Young-diagram inequalities for the SU(4) bond-alternating diamond chain

For each n ∈ ℤ, the sites aₙ, bₙ and cₙ have four states (colours), P swaps two sites, and

H = Σₙ [2 [P(aₙ, bₙ) + P(aₙ, cₙ)] − 2 [P(bₙ, aₙ₊₁) + P(cₙ, aₙ₊₁)] + P(bₙ, cₙ)].

Bound the ground-state energy per cell, e, in exact rationals.

Bounds and percentage ranges are rounded outwards (lower ends down, upper ends up), but values after ≈ are rounded to the nearest. The gap and percentages come from the printed bounds.

Averaged over n, let x = ⟨P(aₙ, bₙ) + P(aₙ, cₙ)⟩/2, y = ⟨P(bₙ, aₙ₊₁) + P(cₙ, aₙ₊₁)⟩/2 and z = ⟨P(bₙ, cₙ)⟩, so that e = 4x − 4y + z. A block here is two groups of sites, with one coupling inside each and one between them. The sum P(A) of all swaps in a group equals Σ(column − row) over the boxes of its Young diagram, which has at most four rows and is written by row lengths. The swaps across are P(A; B) = P(A ∪ B) − P(A) − P(B), and α⊗β → γ gives the diagrams of A, B and A ∪ B. A block's lowest level, averaged over its images under the lattice's symmetries, is a linear inequality on the means, and a linear program combines these.

Single bonds give x ≥ −1, y ≤ 1 and z ≥ −1, so e ≥ −4 − 4 − 1 = −9.

Blocks of three sites:
- −2P(b₁, c₁; a₂) + P(b₁, c₁) is least for [11]⊗[1] → [21], at −2(0 + 1) + (−1) = −3, tied with [2]⊗[1] → [3], so −4y + z ≥ −3 (the last optimum had −5).
Then e = 4x + (−4y + z) ≥ −4 − 3 = −7. An optimal point is x = −1, y = 1/2, z = −1. Such blocks of four, five or six gain nothing in x, y and z alone.

All two-group blocks of up to six among seven consecutive sites (ordered a₁, b₁, c₁, a₂, …), with 11 unknowns, stay at −7.

From above, take products of antisymmetrized blocks. A swap is −1 inside one, and between blocks its mean is the chance of equal colours. Periods of 1, 2, 3 and 4 cells were searched.
- Single sites, repeated every two cells: give colour 1 to a₁, b₂, c₂ and colour 2 to b₁, c₁, a₂. Then x = 0, y = 1 and z = 1, so e ≤ −3.
- Pairs, repeated every two cells: antisymmetrize a₁b₁ in colours {1, 2} and b₂c₂ in colours {1, 2}; give colour 3 to c₁, a₂. Then x = (−1 + 3×0)/4 = −1/4, y = (1 + 2×1/2 + 0)/4 = 1/2 and z = (0 − 1)/2 = −1/2, so e ≤ −7/2 = −3.5.
- Up to four sites, repeated every cell: antisymmetrize a₁b₁c₁ in colours {1, 2, 3}. Then x = −1, y = 1/3 and z = −1, so e ≤ −19/3 ≈ −6.3333.

Numerically, weighted clusters of 8 sites certify e ≥ −6.556 (2 s for the best cluster tried), and a matrix-product state of bond dimension 32 certifies e ≤ −6.545 (2 s). The gap between the rational bounds −7 and −19/3 is 0.667, about 9.8% of the best upper bound's depth below the infinite-temperature energy of 0.25. By the numerical bounds, the rational lower bound's own error is 66 to 69% of that gap.

The matrix-product state has x = −0.962, y = 0.424 and z = −1.000 (uncertified). Its excess over −7 is the sum of each inequality's slack times its multiplier:

inequality | slack | multiplier | product
x ≥ −1 | 0.038 | 4 | 0.152
−4y + z ≥ −3 | 0.304 | 1 | 0.304

These products, from the rounded means, add up to 0.456.